Building the Kantorovich potential of three electrons on 10 sites of a square lattice

A finite lattice model has three electrons, at most one per site. The sites are A (1,0), B (0,1), C (1,1), D (1,2), E (0,3), F (1,3), G (2,3), H (1,4), J (2,4), K (1,5):

    A
  B C
    D
  E F G
    H J
    K

The Coulomb pair energy 36/r is rounded to w = 36, 25, 18, 16, 13, 12, 11, 10, 9, 9, 7 at squared distances r² = 1, 2, 4, 5, 8, 9, 10, 13, 16, 17, 25. The mean occupations are ρ = A 0.1, B 0.15, C 0.2, D 0.35, E 0.35, F 0.75, G 0.35, H 0.35, J 0.25, K 0.15. A plan is a mixture of configurations (lists of occupied sites) with these means, and V is the least mean repulsion of any plan. No quantum state with these occupations has less.

The pair energies are
   B  C  D  E  F  G  H  J  K
A 25 36 18 11 12 11  9  9  7
B    36 25 18 16 13 11 10  9
C       36 16 18 16 12 11  9
D          25 36 25 18 16 12
E             36 18 25 16 16
F                36 36 25 18
G                   25 36 16
H                      36 36
J                         25

Given any potential u on the sites, call a configuration's repulsion minus its sum of u its net energy. If c is the lowest of the 120 net energies, averaging gives V ≥ c + Σ u_i ρ_i. Start from the Hartree potential Σ_{j≠i} w_ij ρ_j, rounded: u = A 40, B 49, C 55, D 69, E 64, F 67, G 68, H 70, J 64, K 52. The lowest are CEJ, CGH, DEJ, with c = 43 − 55 − 64 − 64 = −140, so V ≥ −140 + 191.25 = 51.25.

If every lowest configuration has at most k electrons in a set S, but ρ(S) > k, raising u on S by δ gains δ(ρ(S) − k), until a fuller configuration ties. Each step scans many sets for an S with a large gain. It lists the configurations that are lowest, then one that ties with them soonest and its present net energy.
1. S = F has ρ = 0.75 but gets none from CEJ, CGH, DEJ. CFJ has 1 there, at 54 − 55 − 67 − 64 = −132, so δ = 8. Now u = (40, 49, 55, 69, 64, 75, 68, 70, 64, 52), c = −140, V ≥ 57.25.
2. S = AEFH has ρ = 1.55 but gets 1 from CEJ, CFJ, CGH, DEJ. CEH has 2 there, at 53 − 55 − 64 − 70 = −136, so δ = 4. Now u = (44, 49, 55, 69, 68, 79, 68, 74, 64, 52), c = −144, V ≥ 59.45.
3. S = ABEFGK has ρ = 1.85 but gets 1 from CEH, CEJ, CFJ, CGH, DEJ. AEG has 3 there, at 40 − 44 − 68 − 68 = −140, so δ = 4/2 = 2. Now u = (46, 51, 55, 69, 70, 81, 70, 74, 64, 54), c = −146, V ≥ 61.15.
4. S = DF has ρ = 1.1 but gets at most 1 from AEG, BGH, CEH, CEJ, CFJ, CGH, DEJ, EGH. DFK has 2 there, at 66 − 69 − 81 − 54 = −138, so δ = 8. Now u = (46, 51, 55, 77, 70, 89, 70, 74, 64, 54), c = −154, V ≥ 61.95.
5. S = EFG has ρ = 1.45 but gets 1 from CFJ, DEJ, DFK. DEG has 2 there, at 68 − 77 − 70 − 70 = −149, so δ = 5. Now u = (46, 51, 55, 77, 75, 94, 75, 74, 64, 54), c = −159, V ≥ 64.2.
6. S = ABEFH has ρ = 1.7 but gets 1 from CFJ, DEG, DEJ, DFK. AFH has 3 there, at 57 − 46 − 94 − 74 = −157, so δ = 2/2 = 1. Now u = (47, 52, 55, 77, 76, 95, 75, 75, 64, 54), c = −160, V ≥ 64.9.
7. S = EFGHJK has ρ = 2.2 but gets 2 from AFH, AFJ, BFJ, CFJ, DEG, DEH, DEJ, DFK. EFJ has 3 there, at 77 − 76 − 95 − 64 = −158, so δ = 2. Now u = (47, 52, 55, 77, 78, 97, 77, 77, 66, 56), c = −164, V ≥ 65.3.
8. S = FG has ρ = 1.1 but gets at most 1 from AFH, AFJ, BFJ, CFJ, DEG, DEH, DEJ, DFK, EFJ, EGH. AFG has 2 there, at 59 − 47 − 97 − 77 = −162, so δ = 2. Now u = (47, 52, 55, 77, 78, 99, 79, 77, 66, 56), c = −166, V ≥ 65.5.
9. S = BCDEFH has ρ = 2.15 but gets at most 2 from AFG, AFH, AFJ, BFJ, CFJ, DEG, DFK, EFG, EFJ, EGH. BFH has 3 there, at 63 − 52 − 99 − 77 = −165, so δ = 1. Now u = (47, 53, 56, 78, 79, 100, 79, 78, 66, 56), c = −168, V ≥ 65.65.
10. S = DFGHJ has ρ = 2.05 but gets 2 from AFH, BFH, BFJ, CFH, CFJ, DEG, DFK, EFG, EFJ, EGH. DFJ has 3 there, at 77 − 78 − 100 − 66 = −167, so δ = 1. Now u = (47, 53, 56, 79, 79, 101, 80, 79, 67, 56), c = −170, V ≥ 65.7.

The lowest configurations can now be mixed into ρ, and such a plan attains the bound:
probability | configuration | repulsion | sum of u
0.15 | BFJ | 16 + 10 + 25 = 51 | 221
0.15 | CFH | 18 + 12 + 36 = 66 | 236
0.15 | DEG | 25 + 25 + 18 = 68 | 238
0.15 | DFK | 36 + 12 + 18 = 66 | 236
0.1 | AFH | 12 + 9 + 36 = 57 | 227
0.1 | EFG | 36 + 18 + 36 = 90 | 260
0.1 | EGH | 18 + 25 + 25 = 68 | 238
0.05 | CFJ | 18 + 11 + 25 = 54 | 224
0.05 | DFJ | 36 + 16 + 25 = 77 | 247
Hence V = 0.15·51 + 0.15·66 + 0.15·68 + 0.15·66 + 0.1·57 + 0.1·90 + 0.1·68 + 0.05·54 + 0.05·77 = 65.7, which is 29.85 below the mean field, Σ_{i<j} w_ij ρ_i ρ_j ≈ 95.55. Relative to that 29.85, the gap was 48% initially, 21% after step 2, 5.0% after step 5, 0.67% after step 8 and 0.17% after step 9.